Which occupied and virtual blocks of T1 and T2 matter: one Si–C σ bond and two Si–H σ bonds of vinylsilane with its C2–Si bond stretched to 2.20 Å

Vinylsilane (C₂H₆Si, SMILES C=C[SiH3], with its heavy atoms numbered from the left), with its C2–Si bond stretched from 1.88 to 2.20 Å. Bond lengths in Å: Si–H7, Si–H9 1.47. We keep 6 electrons in 7 localized RHF/6-31G* orbitals, and freeze the other 26. Filled in the mean field: 1 = σ(Si–H7), 2 = σ(Si–H9), 3 = σ(C2–Si). Empty: 4 = σ*(C2–Si), 5 = σ*(Si–H7), 6 = σ*(Si–H9), 7 = outer hybrid(Si). Outer orbitals lie beyond the valence shells.

H = Σ h_pq E_pq + ½ Σ (pq|rs)(E_pq E_rs − δ_qr E_ps), where E_pq = a_p†a_q + b_p†b_q, and a and b annihilate up and down electrons. Our bounds are for this finite model, defined by these rounded integrals, with h_pq = h_qp, (pq|rs) = (qp|rs) = (rs|pq) and all others zero. Repulsion integrals under 12 were replaced by their mean field. All energies are in millihartree.
h11 = −2202, h22 = −2202, h33 = −2084, h44 = −1620, h55 = −1563, h66 = −1563, h77 = −1264, h12 = −68, h13 = −52, h14 = 56, h15 = −74, h16 = −69, h17 = 177, h23 = −52, h24 = 56, h25 = −69, h26 = −74, h27 = −177, h34 = 114, h35 = −63, h36 = −63, h45 = 37, h46 = 37, h56 = −65, h57 = 49, h67 = −49
(11|11) = 590, (11|22) = 271, (11|33) = 254, (11|44) = 285, (11|55) = 495, (11|66) = 296, (11|77) = 350, (22|22) = 590, (22|33) = 254, (22|44) = 285, (22|55) = 296, (22|66) = 495, (22|77) = 350, (33|33) = 552, (33|44) = 448, (33|55) = 277, (33|66) = 277, (33|77) = 241, (44|44) = 414, (44|55) = 298, (44|66) = 298, (44|77) = 262, (55|55) = 464, (55|66) = 311, (55|77) = 327, (66|66) = 464, (66|77) = 327, (77|77) = 316
(14|14) = 15, (15|15) = 116, (16|16) = 16, (17|17) = 44, (24|24) = 15, (25|25) = 16, (26|26) = 116, (27|27) = 44, (34|34) = 112, (35|35) = 12, (36|36) = 12, (45|45) = 20, (46|46) = 20, (56|56) = 21, (57|57) = 19, (67|67) = 19
(11|15) = −83, (11|17) = −84, (11|25) = 34, (11|26) = 42, (11|27) = 23, (11|34) = −48, (11|35) = 31, (11|45) = −12, (11|46) = 19, (11|56) = 25, (11|57) = −40, (22|15) = 42, (22|16) = 34, (22|17) = −23, (22|26) = −83, (22|27) = 84, (22|34) = −48, (22|36) = 31, (22|45) = 19, (22|46) = −12, (22|56) = 25, (22|67) = 40, (33|14) = −28, (33|15) = 37, (33|17) = −24, (33|24) = −28, (33|26) = 37, (33|27) = 24, (33|34) = 79, (33|45) = −29, (33|46) = −29, (33|56) = −14, (44|14) = −15, (44|15) = 38, (44|17) = −30, (44|24) = −15, (44|26) = 38, (44|27) = 30, (44|34) = 45, (44|45) = −15, (44|46) = −15, (55|15) = −66, (55|17) = −58, (55|25) = 21, (55|26) = 41, (55|27) = 28, (55|34) = −47, (55|35) = 22, (55|56) = 14, (55|57) = −24, (66|15) = 41, (66|16) = 21, (66|17) = −28, (66|26) = −66, (66|27) = 58, (66|34) = −47, (66|36) = 22, (66|56) = 14, (66|67) = 24, (77|17) = −39, (77|27) = 39, (77|34) = −40, (77|56) = 14, (77|57) = −17, (77|67) = 17
(14|45) = 14, (16|56) = 14, (24|46) = 14, (25|56) = 14, (34|35) = −14, (34|36) = −14

We want the energy E of the lowest singlet to within 0.4, using only some blocks of the three-index conditions. A block takes each factor from one class of the mean field's orbitals: occupied (o), {1,2,3}; virtual (v), {4,5,6,7}. The variational 2-RDM (two-electron reduced density matrix) lower bound, or bootstrap, is a semidefinite program. Its unknowns are the one- and two-body moments (expectation values), and it minimizes ⟨H⟩ under conditions that the true state meets. The moments that it finds, the minimizer, need not be those of any state. They can be taken real, and averaged over spin rotations. We start with the sum rules ⟨N⟩ = 6, ⟨E_pq N⟩ = 6⟨E_pq⟩ and ⟨S²⟩ = 0, and with ⟨O†O⟩ ≥ 0 for every O that removes two electrons (the P condition), adds two (Q) or moves one (G). At each step we try further conditions, shortlist them, and from that list keep the cheapest that meets the target, or else the cheapest that gains at least three quarters as much as the best. A new block can be a matrix of its own, or share one with other blocks, which adds the entries between them. If it joins the last matrix that we kept, we count only the rise in cost.

For orbital 1, say, α1 = a1†a1, β1 = b1†b1, α1′ = 1 − α1, n1 = E11, m1 = 2 − n1, S1 is its spin, and z1 and d1 project on zero and double occupation. A configuration lists the number of electrons in each orbital. The upper bound comes from a truncated configuration-interaction (CI) trial state, here multireference CISD (up to two electrons moved from 2220000 or 2202000), at −8165.308. Its main configurations, with their weights rounded down, are 2220000 96.8%, 2202000 1.3%, 0220200 0.76%, 2020020 0.76%, 2020002 0.05%, 0220002 0.05%. We build several such states with the help of full CI, which is affordable here, and pick one with a small error. Full CI also guides the search, by showing how much is left to gain. Numbers are computed in floating point unless they are called proved. Proved bounds are rounded outwards. Unproved energies and gains can be off by 1 in their last digit, as we round them so that they add up. Working uses the printed numbers, an expectation value given without working uses the unrounded moments, and a 0 may be a small number rounded.

Step 1. P, Q and G give −8168.010, which leaves a gap of 2.702. We show a few of the moments, rounded, in units of 10⁻⁴. We mostly pick ones that differ a lot from the trial state's, or that a test below depends on.
moment | meaning | trial state | minimizer
m1m2 | holes in σ(Si–H7) times holes in σ(Si–H9) | 1 | 181
m1m3 | holes in σ(Si–H7) times holes in σ(C2–Si) | 6 | 172
m2m3 | holes in σ(Si–H9) times holes in σ(C2–Si) | 6 | 172
m3n5 | holes in σ(C2–Si) times electrons in σ*(Si–H7) | 15 | 159
m3n6 | holes in σ(C2–Si) times electrons in σ*(Si–H9) | 15 | 159
E51² | a pair from σ(Si–H7) to σ*(Si–H7) | −1746 | −1884
E54m2 | an electron from σ*(C2–Si) to σ*(Si–H7), times holes in σ(Si–H9) | 0 | 94
Against the trial state, the minimizer changes the terms of H that move no electrons by +5.19. Among the others, it saves most on moving a pair from σ(Si–H7) to σ*(Si–H7) (−1.60), then a pair from σ(Si–H9) to σ*(Si–H9) (−1.60), then a pair from σ(Si–H7) to outer hybrid(Si) (−0.55).
With K = n4 + n5 + n6 + n7 electrons excited, ⟨K(K − 1)⟩/⟨K⟩ would be 1 for double excitations alone. It is 1.03 in the trial state and 2.44 in the minimizer, whose excitations come in larger bunches.

To find the numbered tests, we scan thousands of simple three-index inequalities at the minimizer, and pick a few that it breaks, favouring short ones with a large estimated gain.

Erdahl's T1 condition is ⟨O†O + OO†⟩ ≥ 0 for any sum O of products of three annihilators. The three-body terms cancel.
(1) This tests the amplitude for moving an electron from σ*(C2–Si) to σ*(Si–H9) with the T1 operators u = a3a4a5, v = a3a4a6 and w = a3a5a6, writing (u,v) for ⟨u†v + vu†⟩.
(u,u) = ⟨α3α4α5 + α3′α4′α5′⟩ = ⟨½ m3 − ¼ m3n4 − ¼ m3n5 + ¼ n4n5 + ⅓ S3·S4 + ⅓ S3·S5 + ⅓ S4·S5⟩ = ½(307) − ¼(587) − ¼(159) + ¼(141) + ⅓(−1) + ⅓(−1) + ⅓(−3) ≈ 0.6
(v,v) = ⟨α3α4α6 + α3′α4′α6′⟩ = ⟨½ m3 − ¼ m3n4 − ¼ m3n6 + ¼ n4n6 + ⅓ S3·S4 + ⅓ S3·S6 + ⅓ S4·S6⟩ = ½(307) − ¼(587) − ¼(159) + ¼(141) + ⅓(−1) + ⅓(−1) + ⅓(−3) ≈ 0.6
(w,w) = ⟨α3α5α6 + α3′α5′α6′⟩ = ⟨½ m3 − ¼ m3n5 − ¼ m3n6 + ¼ n5n6 + ⅓ S3·S5 + ⅓ S3·S6 + ⅓ S5·S6⟩ = ½(307) − ¼(159) − ¼(159) + ¼(154) + ⅓(−1) + ⅓(−1) + ⅓(0) ≈ 112
(u,v) = ⟨−a6†a5α3′ + a6†a5α4⟩ = ⟨−⅙ E65m3 + ⅙ E65n4 − ⅙ E63E35 − ⅙ E45E64⟩ = −⅙(−38) + ⅙(−35) − ⅙(−16) − ⅙(38) ≈ −3.2
(u,w) = ⟨a6†a4α3′ − a6†a4α5⟩ = ⟨⅙ E64m3 − ⅙ E64n5 + ⅙ E63E34 + ⅙ E54E65⟩ = ⅙(−66) − ⅙(80) + ⅙(−34) + ⅙(−35) ≈ −36
(v,w) = ⟨−a5†a4α3′ + a5†a4α6⟩ = ⟨−⅙ E54m3 + ⅙ E54n6 − ⅙ E53E34 − ⅙ E64E56⟩ = −⅙(−66) + ⅙(80) − ⅙(−34) − ⅙(−35) ≈ 36
For O = 2u − 2v + w, (O,O) = 4(0.6) + 4(0.6) + 112 − 8(−3.2) + 4(−36) − 4(36) ≈ −146, which is impossible. The trial state gives 36.

T2 is like T1, but for products of a creator followed by two annihilators.
(2) This tests the amplitude for moving an electron from σ*(C2–Si) to σ*(Si–H7) with the T2 operators u = b2†a3a4, v = b2†a3a5 and w = b3†a2a4.
(u,u) = ⟨β2′α3α4 + β2α3′α4′⟩ = ⟨½ m3 − ¼ m2m3 + ¼ m2n4 − ¼ m3n4 + ⅓ S2·S3 + ⅓ S2·S4 + ⅓ S3·S4⟩ = ½(307) − ¼(172) + ¼(171) − ¼(587) + ⅓(−1) + ⅓(−1) + ⅓(−1) = 5.5
(v,v) = ⟨β2′α3α5 + β2α3′α5′⟩ = ⟨½ m3 − ¼ m2m3 + ¼ m2n5 − ¼ m3n5 + ⅓ S2·S3 + ⅓ S2·S5 + ⅓ S3·S5⟩ = ½(307) − ¼(172) + ¼(163) − ¼(159) + ⅓(−1) + ⅓(0) + ⅓(−1) ≈ 111
(w,w) = ⟨α2β3′α4 + α2′β3α4′⟩ = ⟨½ m2 − ¼ m2m3 − ¼ m2n4 + ¼ m3n4 + ⅓ S2·S3 + ⅓ S2·S4 + ⅓ S3·S4⟩ = ½(208) − ¼(172) − ¼(171) + ¼(587) + ⅓(−1) + ⅓(−1) + ⅓(−1) = 164
(u,v) = ⟨a5†a4β2′ − a5†a4α3′⟩ = ⟨⅓ E54m2 − ⅙ E54m3 − ⅙ E52E24 − ⅙ E53E34⟩ = ⅓(94) − ⅙(−66) − ⅙(49) − ⅙(−34) ≈ 40
(u,w) = ⟨−a3†b3†b2a2⟩ = ⟨−½ E32²⟩ = −½(63) = −31.5
(v,w) = 0
For O = 7u − 2v + w, (O,O) = 49(5.5) + 4(111) + 164 − 28(40) + 14(−31.5) − 4(0) = −683.5, which is impossible. The trial state gives 361.

A condition's cost is its number of Lagrange multipliers: one for an equation or inequality, and r(r + 1)/2 for each spin block with r rows, which makes 3724 for P, Q and G. Its least eigenvalue is that of its matrix at the current minimizer, in the moments' units, with a row for each distinct product of operators. Its gain is the rise in the bound when we add it and solve again.
condition | cost | least eigenvalue | gain
T1 on ooo | 37 | 9764 | 0.000
T1 on oov | 744 | −19 | 0.517
T1 on ovv | 1347 | −25 | 0.770
T1 on vvv | 220 | 9738 | 0.000
T2 on o†oo | 423 | −5.6 | 0.010
T2 on o†ov | 3294 | −23 | 0.731
T2 on o†vv | 1347 | 9726 | 0.000
T2 on v†oo | 744 | 9743 | 0.000
T2 on v†ov | 5832 | −33 | 0.792
T2 on v†vv | 2380 | −31 | 0.528
We keep T1 on ovv, and the gap falls to 1.932.

Step 2.
moment | meaning | trial state | minimizer
m1m2 | holes in σ(Si–H7) times holes in σ(Si–H9) | 1 | 182
m1n4 | holes in σ(Si–H7) times electrons in σ*(C2–Si) | 9 | 169
m2n5 | holes in σ(Si–H9) times electrons in σ*(Si–H7) | 4 | 156
E51² | a pair from σ(Si–H7) to σ*(Si–H7) | −1746 | −1824
E61m2 | an electron from σ(Si–H7) to σ*(Si–H9), times holes in σ(Si–H9) | 0 | 24
⟨K(K − 1)⟩/⟨K⟩ is 2.34, against 1.03 in the trial state.

(3) This tests the amplitude for moving a pair from σ(Si–H7) to σ(Si–H9) with the T2 operators u = b1†a2a6, v = b6†a2a6 and w = b2†a1a6.
(u,u) = ⟨β1′α2α6 + β1α2′α6′⟩ = ⟨½ m2 − ¼ m1m2 + ¼ m1n6 − ¼ m2n6 + ⅓ S1·S2 + ⅓ S1·S6 + ⅓ S2·S6⟩ = ½(198) − ¼(182) + ¼(156) − ¼(347) + ⅓(−1) + ⅓(0) + ⅓(0) ≈ 5.4
(v,v) = ⟨α2α6β6′ + α2′α6′β6⟩ = ⟨½ n6 − d6 + ⅔ S2·S6⟩ = ½(180) − 88 + ⅔(0) = 2
(w,w) = ⟨α1β2′α6 + α1′β2α6′⟩ = ⟨½ m1 − ¼ m1m2 − ¼ m1n6 + ¼ m2n6 + ⅓ S1·S2 + ⅓ S1·S6 + ⅓ S2·S6⟩ = ½(198) − ¼(182) − ¼(156) + ¼(347) + ⅓(−1) + ⅓(0) + ⅓(0) ≈ 101
(u,v) = ⟨b6†b1α2′ − b6†b1α6⟩ = ⟨−½ E61n6 + ⅓ E61m2 − ⅙ E62E21⟩ = −½(−3) + ⅓(24) − ⅙(10) ≈ 7.8
(u,w) = ⟨−a2†b2†b1a1⟩ = ⟨−½ E21²⟩ = −½(59) = −29.5
(v,w) = ⟨−a1†b6†b2a2⟩ = ⟨−½ E12E62⟩ = −½(4) = −2
For O = 4u − 3v + w, (O,O) = 16(5.4) + 9(2) + 101 − 24(7.8) + 8(−29.5) − 6(−2) ≈ −206, which is impossible. The trial state gives 164.

T2′ extends T2 by letting each of its two squares add its own single annihilators, on any of the same orbitals, to O.
(4) This tests the amplitude for moving a pair from σ(Si–H7) to σ*(Si–H7) with the T2′ operators u = E51a5, v = m2a1 and w = E15a5.
(u,u) = ⟨n5 − d5 − 2 S1·S5⟩ = 180 − 88 − 2(0) = 92
(v,v) = ⟨m2 + 2 z2⟩ = 198 + 2(96) = 390
(w,w) = ⟨1 − ½ m1 − n5 + d5 + ½ m1n5⟩ = 10000 − ½(198) − 180 + 88 + ½(347) = 9982.5
(u,v) = ⟨−½ m2n5⟩ = −½(156) = −78
(u,w) = ⟨½ E51²⟩ = ½(−1824) = −912
(v,w) = 0
For O = 11u + 2v + w, (O,O) = 121(92) + 4(390) + 9982.5 + 44(−78) + 22(−912) + 4(0) = −821.5, which is impossible. The trial state gives 2283.

From here on we list a block on its own only if its least eigenvalue is negative, and among the six lowest for single blocks. We try only a few shared matrices: up to five that add a block to the last matrix that we kept and, from step 3, up to two that pair new blocks of the other type, T1 or T2. Where there are more to choose from, we compare their least eigenvalues, and favour low ones. We solve with 12 conditions, and list 8.
condition | cost | least eigenvalue | gain
T1 on oov | 744 | −7.7 | 0.129
T2 on o†oo | 423 | −4.3 | 0.012
T2 on o†ov | 3294 | −8.1 | 0.133
T2 on v†ov | 5832 | −11 | 0.269
T2 on v†vv | 2380 | −13 | 0.157
T1 on ovv and ooo in one matrix | 439 | −8.9 | 0.204
T1 on ovv and oov in one matrix | 2688 | −20 | 0.702
T1 on ovv and vvv in one matrix | 1252 | −1.2 | 0.031
We keep T1 on ovv and oov in one matrix, and the gap falls to 1.230.

Step 3. The unit is now 10⁻⁵.
moment | meaning | trial state | minimizer
d7 | outer hybrid(Si) doubly occupied | 112 | 158
m1m2 | holes in σ(Si–H7) times holes in σ(Si–H9) | 11 | 1379
m1n6 | holes in σ(Si–H7) times electrons in σ*(Si–H9) | 36 | 1144
E51² | a pair from σ(Si–H7) to σ*(Si–H7) | −17462 | −18040
E71m3 | an electron from σ(Si–H7) to outer hybrid(Si), times holes in σ(C2–Si) | 53 | 570
⟨K(K − 1)⟩/⟨K⟩ is 2.00, against 1.03 in the trial state.

(5) This tests the amplitude for moving an electron from σ(Si–H7) to outer hybrid(Si) with the T2 operators u = b7†a3a7, v = b1†a3a7 and w = b2†a3a7.
(u,u) = ⟨α3α7β7′ + α3′α7′β7⟩ = ⟨½ n7 − d7 + ⅔ S3·S7⟩ = 2
(v,v) = ⟨β1′α3α7 + β1α3′α7′⟩ = ⟨½ m3 − ¼ m1m3 + ¼ m1n7 − ¼ m3n7 + ⅓ S1·S3 + ⅓ S1·S7 + ⅓ S3·S7⟩ = 1284
(w,w) = ⟨β2′α3α7 + β2α3′α7′⟩ = ⟨½ m3 − ¼ m2m3 + ¼ m2n7 − ¼ m3n7 + ⅓ S2·S3 + ⅓ S2·S7 + ⅓ S3·S7⟩ = 1284
(u,v) = ⟨b7†b1α3′ − b7†b1α7⟩ = ⟨−½ E71n7 + ⅓ E71m3 − ⅙ E73E31⟩ = 152
(u,w) = ⟨b7†b2α3′ − b7†b2α7⟩ = ⟨−½ E72n7 + ⅓ E72m3 − ⅙ E73E32⟩ = −152
(v,w) = ⟨b2†b1α3′ − b2†b1α7⟩ = ⟨⅓ E21m3 − ⅓ E21n7 − ⅙ E23E31 − ⅙ E71E27⟩ = 46
For O = 12u − v + w, (O,O) = 144(2) + 1284 + 1284 − 24(152) + 24(−152) − 2(46) = −4532, which is impossible. The trial state gives 2385.

(6) This tests the amplitude for moving an electron from σ(Si–H9) to outer hybrid(Si) with the T2′ operators u = E72a7, v = n7a2 and w = m3a7.
(u,u) = ⟨n7 − d7 − 2 S2·S7⟩ = 319 − 158 − 2(0) = 161
(v,v) = ⟨n7 + 2 d7⟩ = 319 + 2(158) = 635
(w,w) = ⟨m3 + 2 z3⟩ = 3025 + 2(1476) = 5977
(u,v) = ⟨−½ n7 − d7⟩ = −½(319) − 158 = −317.5
(u,w) = ⟨E72m3⟩ = −570
(v,w) = ⟨−½ E72m3⟩ = −½(−570) = 285
For O = 19u + 9v + w, (O,O) = 361(161) + 81(635) + 5977 + 342(−317.5) + 38(−570) + 18(285) = −9582, which is impossible. The trial state gives 6379.

We solve with 12 conditions, and list 8.
condition | cost | least eigenvalue | gain
T2 on o†oo | 423 | −8.6 | 0.001
T2 on o†ov | 3294 | −39 | 0.041
T2 on v†ov | 5832 | −32 | 0.075
T2 on v†vv | 2380 | −43 | 0.074
T1 on ovv, oov and ooo in one matrix | 739 | −58 | 0.236
T1 on ovv, oov and vvv in one matrix | 2020 | −101 | 0.507
T2 on o†vv and v†ov in one matrix | 12651 | −210 | 0.336
T2 on v†oo and v†vv in one matrix | 5716 | −121 | 0.229
We keep T1 on ovv, oov and vvv in one matrix, and the gap falls to 0.723.

Step 4. The unit is now 10⁻⁴.
moment | meaning | trial state | minimizer
d5 | σ*(Si–H7) doubly occupied | 79 | 83
m1m2 | holes in σ(Si–H7) times holes in σ(Si–H9) | 1 | 62
m1n4 | holes in σ(Si–H7) times electrons in σ*(C2–Si) | 9 | 73
E51² | a pair from σ(Si–H7) to σ*(Si–H7) | −1746 | −1792
E65n4 | an electron from σ*(Si–H7) to σ*(Si–H9), times electrons in σ*(C2–Si) | 4 | −21
Against the trial state, the minimizer changes the terms of H that move no electrons by +1.94. Among the others, it saves most on moving a pair from σ(Si–H7) to σ*(Si–H7) (−0.53), then a pair from σ(Si–H9) to σ*(Si–H9) (−0.53), then a pair from σ(C2–Si) to σ*(C2–Si) (−0.26).
⟨K(K − 1)⟩/⟨K⟩ is 1.54, against 1.03 in the trial state.

(7) This tests the amplitude for moving an electron from σ*(Si–H7) to σ*(Si–H9) with the T2 operators u = b5†a4a5, v = b5†a4a6 and w = b6†a4a5.
(u,u) = ⟨α4α5β5′ + α4′α5′β5⟩ = ⟨½ n5 − d5 + ⅔ S4·S5⟩ = ½(172) − 83 + ⅔(−4) ≈ 0.3
(v,v) = ⟨α4β5′α6 + α4′β5α6′⟩ = ⟨½ n5 − ¼ n4n5 + ¼ n4n6 − ¼ n5n6 + ⅓ S4·S5 + ⅓ S4·S6 + ⅓ S5·S6⟩ = ½(172) − ¼(55) + ¼(55) − ¼(47) + ⅓(−4) + ⅓(−4) + ⅓(0) ≈ 72
(w,w) = ⟨α4α5β6′ + α4′α5′β6⟩ = ⟨½ n6 + ¼ n4n5 − ¼ n4n6 − ¼ n5n6 + ⅓ S4·S5 + ⅓ S4·S6 + ⅓ S5·S6⟩ = ½(172) + ¼(55) − ¼(55) − ¼(47) + ⅓(−4) + ⅓(−4) + ⅓(0) ≈ 72
(u,v) = ⟨a6†a5α4 − a6†a5β5⟩ = ⟨−½ n5E65 + ⅙ E65n4 − ⅙ E45E64⟩ = −½(2) + ⅙(−21) − ⅙(21) = −8
(u,w) = ⟨b6†b5 − b6†b5α4 − b6†b5α5⟩ = ⟨½ E65 − ½ n5E65 − ⅓ E65n4 − ⅙ E45E64⟩ = ½(13) − ½(2) − ⅓(−21) − ⅙(21) = 9
(v,w) = ⟨−a6†b6†b5a5⟩ = ⟨−½ E65²⟩ = −½(30) = −15
For O = 15u + v − w, (O,O) = 225(0.3) + 72 + 72 + 30(−8) − 30(9) − 2(−15) = −268.5, which is impossible. The trial state gives 140.

We solve with 10 conditions, and list 7.
condition | cost | least eigenvalue | gain
T2 on o†oo | 423 | −0.27 | 0.000
T2 on o†ov | 3294 | −0.15 | 0.000
T2 on v†ov | 5832 | −2.4 | 0.039
T2 on v†vv | 2380 | −3.4 | 0.037
T1 on ovv, oov, vvv and ooo in one matrix | 903 | −1.2 | 0.054
T2 on o†vv and v†ov in one matrix | 12651 | −7.9 | 0.101
T2 on v†oo and v†vv in one matrix | 5716 | −5.2 | 0.064
The last addition has cut the gain of T2 on o†ov from 0.041 to 0.000. We keep T2 on o†vv and v†ov in one matrix, and the gap falls to 0.622.

Step 5. The unit is now 10⁻⁵.
moment | meaning | trial state | minimizer
d7 | outer hybrid(Si) doubly occupied | 112 | 130
m1m2 | holes in σ(Si–H7) times holes in σ(Si–H9) | 11 | 393
m1n6 | holes in σ(Si–H7) times electrons in σ*(Si–H9) | 36 | 369
E51² | a pair from σ(Si–H7) to σ*(Si–H7) | −17462 | −17871
E71m3 | an electron from σ(Si–H7) to outer hybrid(Si), times holes in σ(C2–Si) | 53 | 244
⟨K(K − 1)⟩/⟨K⟩ is 1.28, against 1.03 in the trial state.

(8) This tests the amplitude for moving an electron from σ(Si–H7) to outer hybrid(Si) with the T2 operators u = b7†b3a7, v = b1†b3a7 and w = b2†b3a7.
(u,u) = ⟨β3α7β7′ + β3′α7′β7⟩ = ⟨½ n7 − d7 − ⅔ S3·S7⟩ = 3
(v,v) = ⟨β1′β3α7 + β1β3′α7′⟩ = ⟨½ m3 − ¼ m1m3 + ¼ m1n7 − ¼ m3n7 − ⅓ S1·S3 + ⅓ S1·S7 − ⅓ S3·S7⟩ = 1465
(w,w) = ⟨β2′β3α7 + β2β3′α7′⟩ = ⟨½ m3 − ¼ m2m3 + ¼ m2n7 − ¼ m3n7 − ⅓ S2·S3 + ⅓ S2·S7 − ⅓ S3·S7⟩ = 1465
(u,v) = ⟨b7†b1β3′ − b7†b1α7⟩ = ⟨−½ E71n7 + ⅙ E71m3 + ⅙ E73E31⟩ = 70
(u,w) = ⟨b7†b2β3′ − b7†b2α7⟩ = ⟨−½ E72n7 + ⅙ E72m3 + ⅙ E73E32⟩ = −70
(v,w) = ⟨b2†b1β3′ − b2†b1α7⟩ = ⟨⅙ E21m3 − ⅓ E21n7 + ⅙ E23E31 − ⅙ E71E27⟩ = 5
For O = 20u − v + w, (O,O) = 400(3) + 1465 + 1465 − 40(70) + 40(−70) − 2(5) = −1480, which is impossible. The trial state gives 2355.

We solve with 9 conditions, and list 6.
condition | cost | least eigenvalue | gain
T2 on o†oo | 423 | −7.6 | 0.001
T2 on v†vv | 2380 | −2.6 | 0.000
T2 on o†vv, v†ov and o†oo in one matrix | 4905 | −39 | 0.072
T2 on o†vv, v†ov and o†ov in one matrix | 16038 | −47 | 0.127
T2 on o†vv, v†ov and v†oo in one matrix | 6720 | −3.6 | 0.018
T2 on o†vv, v†ov and v†vv in one matrix | 13180 | −15 | 0.063
We keep T2 on o†vv, v†ov and o†ov in one matrix, and the gap falls to 0.495.

Step 6.
moment | meaning | trial state | minimizer
m1m2 | holes in σ(Si–H7) times holes in σ(Si–H9) | 11 | 209
m1n6 | holes in σ(Si–H7) times electrons in σ*(Si–H9) | 36 | 205
m2n5 | holes in σ(Si–H9) times electrons in σ*(Si–H7) | 36 | 205
E51² | a pair from σ(Si–H7) to σ*(Si–H7) | −17462 | −17842
E62² | a pair from σ(Si–H9) to σ*(Si–H9) | −17462 | −17842

We solve with 7 conditions, and list 5.
condition | cost | least eigenvalue | gain
T2 on o†oo | 423 | −6.2 | 0.003
T2 on v†vv | 2380 | −0.73 | 0.000
T2 on o†vv, v†ov, o†ov and o†oo in one matrix | 7173 | −25 | 0.133
T2 on o†vv, v†ov, o†ov and v†oo in one matrix | 9744 | −14 | 0.041
T2 on o†vv, v†ov, o†ov and v†vv in one matrix | 18652 | −10 | 0.050
We keep T2 on o†vv, v†ov, o†ov and o†oo in one matrix, and the gap falls to 0.362.

These six additions cost 41917, and meet the target. Leaving out each matrix in turn would lose 0.011 and 0.361. So T1 on ovv, oov and vvv in one matrix, the costliest that the target can spare, could now be dropped, which would save 6055 and leave a gap of 0.373. For comparison, P, Q and G would leave 0.669 with all of T1 at a cost of 6958, or 0.279 with all of T2′ at a cost of 74781.

For the conditions that we kept, the Lagrange multipliers write H as a constant plus terms with nonnegative expectation values (a sum-of-squares certificate, too long to print). Rounding them and the trial state, checking in exact arithmetic and rounding the result outwards proves −8165.671 ≤ E ≤ −8165.308.
Evaluating the certificate in the trial state shows where the remaining gap is, rounded so as to add up: 0.090 in P, 0.019 in Q, 0.056 in G, 0.021 in T1 on ovv, oov and vvv in one matrix and 0.176 in T2 on o†vv, v†ov, o†ov and o†oo in one matrix. Full CI gives −8165.575, so 0.267 of the gap is the trial state's own error.